How a potential on N2 polarizes the rest of 1,2,4-triazine

1,2,4-Triazine, C₃H₃N₃, is the planar ring N–N–CH–N–CH–CH, numbered 1 to 6 in that order. The ring atoms lie on a circle in the yz plane, with z pointing from its centre to N1 and numbers increasing from +z towards +y, and outside bonds are radial. It has N1–N2 = 1.33, N2–C3 = 1.33, C3–N4 = 1.33, N4–C5 = 1.32, C5–C6 = 1.41, C6–N1 = 1.33 and C–H = 1.09 Å. Ĥ is the Coulomb Hamiltonian of 6 π electrons (36 more are frozen) in 6 orbitals: π₁² π₂² π₃² of Hartree–Fock (RHF) in cc-pVDZ, and the 3 virtual π combinations closest to the STO-3G space. Its rounded integrals define a finite-basis problem, not the continuum one. Energies are in Eh, with totals counted from E(RHF) = −278.658 Eh. The Fock levels are π₁ −0.606 (21% on N2), π₂ −0.453 (38% on N4), π₃ −0.399 (33% on C6), π₄ 0.153 (30% on N1), π₅ 0.187 (37% on C3) and π₆ 0.401 (20% on C5). Percentages are uncertified weights of orbitals on atoms and, below, of vectors in excitations i → a of the RHF determinant (only the largest are listed).

ψ is the lowest of 175 ¹A′ states (in Cs), with energy E₀. Let O_b be the number of π electrons on atom b, in Löwdin-orthogonalized projections of the valence STO-3G functions. Adding −εO_a to Ĥ, where a is N2, changes ⟨O_b⟩ by εR_b to first order. Bound R_b, first when b is C3. Bounds are rounded outwards. Widths are taken from the printed bounds; other table entries, intermediate steps and diagnostics use unrounded values.

As an exception, the self-response's ratio to the uncoupled one comes from the printed numbers. Its range is rounded outwards.

R_b = 2⟨f|K⁻¹|g⟩, where K = Ĥ − E₀, and f and g are the parts of O_aψ and O_bψ orthogonal to ψ. An untimed diagonalization, then verified, supplies ψ and the gap in K ⪰ Δ for each symmetry in which f has a part:
symmetry | states | lowest state | Δ | f consists of | ‖f‖ | ‖g‖ | ⟨f, g⟩
¹A′ | 174 | 47% π₃ → π₄ | 0.238 | 16% π₁ → π₄ and 14% π₃ → π₄ | 0.5816 | 0.5966 | −0.1832

For any x and y, with residuals r = f − Kx and s = g − Ky, J = ⟨f, y⟩ + ⟨x, s⟩ is off by ⟨r|K⁻¹|s⟩. As ‖2K⁻¹ − 1/Δ‖ ≤ 1/Δ, R_b lies in 2J + (⟨r, s⟩ ± ‖r‖‖s‖)/Δ (Barnsley–Robinson). With x = y = 0 this is (−0.1832 ± 0.5816×0.5966)/0.238 ≈ [−2.23, 0.69]. Taking x = f/ω, with f's mean excitation energy ω = 0.543, and y likewise, gives −0.6503 + (−0.01242 ± 0.1345×0.1393)/0.238 ≈ [−0.79, −0.62]. Later rows make J stationary in larger spaces: the span of O_cψ over all atoms c, or excitations of the determinant. Widths are relative to the uncertified R_b = −0.693.
x and y | dimension | ms | 2J | centre shift | ± | R_b | relative width | R_a
x = y = 0 | 0 | 0.6 | 0 | −0.77 | 1.458 | [−2.23, 0.69] | 421% | [0.00, 2.85]
x ∝ f, y ∝ g | 1 | 0.6 | −0.65 | −0.052 | 0.079 | [−0.79, −0.62] | 25% | [1.24, 1.40]
span of all O_cψ | 5 | 1 | −0.651 | −0.052 | 0.068 | [−0.78, −0.63] | 22% | [1.25, 1.40]
singles | 9 | 0.9 | −0.608 | −0.219 | 0.553 | [−1.38, −0.27] | 160% | [1.09, 2.16]
up to doubles | 54 | 1 | −0.617 | −0.212 | 0.39 | [−1.22, −0.43] | 114% | [1.17, 1.93]
up to triples | 119 | 1 | −0.6911 | −0.0084 | 0.0262 | [−0.726, −0.673] | 7.6% | [1.303, 1.355]
up to quadruples | 164 | 1 | −0.6916 | −0.0072 | 0.0102 | [−0.709, −0.688] | 3.0% | [1.307, 1.328]
up to quintuples | 173 | 2 | −0.693138 | −0.000078 | 0.000078 | [−0.69330, −0.69313] | 0.025% | [1.30989, 1.31010]

The 5 vectors made from the correlated ψ give an interval 5.3 times narrower than the 54 excitations of the determinant.

For all atoms, beside the uncertified sum over uncoupled RHF orbitals:
b | bonds from N2 | ⟨f, g⟩ | uncoupled | x ∝ f, y ∝ g | span of all O_cψ | up to quintuples | first of all the trial spaces to fix the sign
N2 | 0 | 0.3383 | 1.409 | [1.24, 1.40] | [1.25, 1.40] | [1.30989, 1.31010] | x ∝ f, y ∝ g
N1 | 1 | −0.1364 | −0.464 | [−0.58, −0.43] | [−0.57, −0.43] | [−0.490475, −0.490393] | x ∝ f, y ∝ g
C3 | 1 | −0.1832 | −0.654 | [−0.79, −0.62] | [−0.78, −0.63] | [−0.69330, −0.69313] | x ∝ f, y ∝ g
N4 | 2 | 0.0068 | 0.019 | [0.01, 0.16] | [0.02, 0.16] | [0.08328, 0.08345] | x ∝ f, y ∝ g
C6 | 2 | 0.0044 | 0.009 | [−0.02, 0.15] | [0.00, 0.14] | [0.063030, 0.063112] | up to triples
C5 | 3 | −0.0299 | −0.318 | [−0.36, −0.18] | [−0.36, −0.20] | [−0.27289, −0.27267] | x ∝ f, y ∝ g

The signs provably alternate with the number of bonds. By the best bounds on R_a, the self-response is 0.92 to 0.93 times the uncoupled one.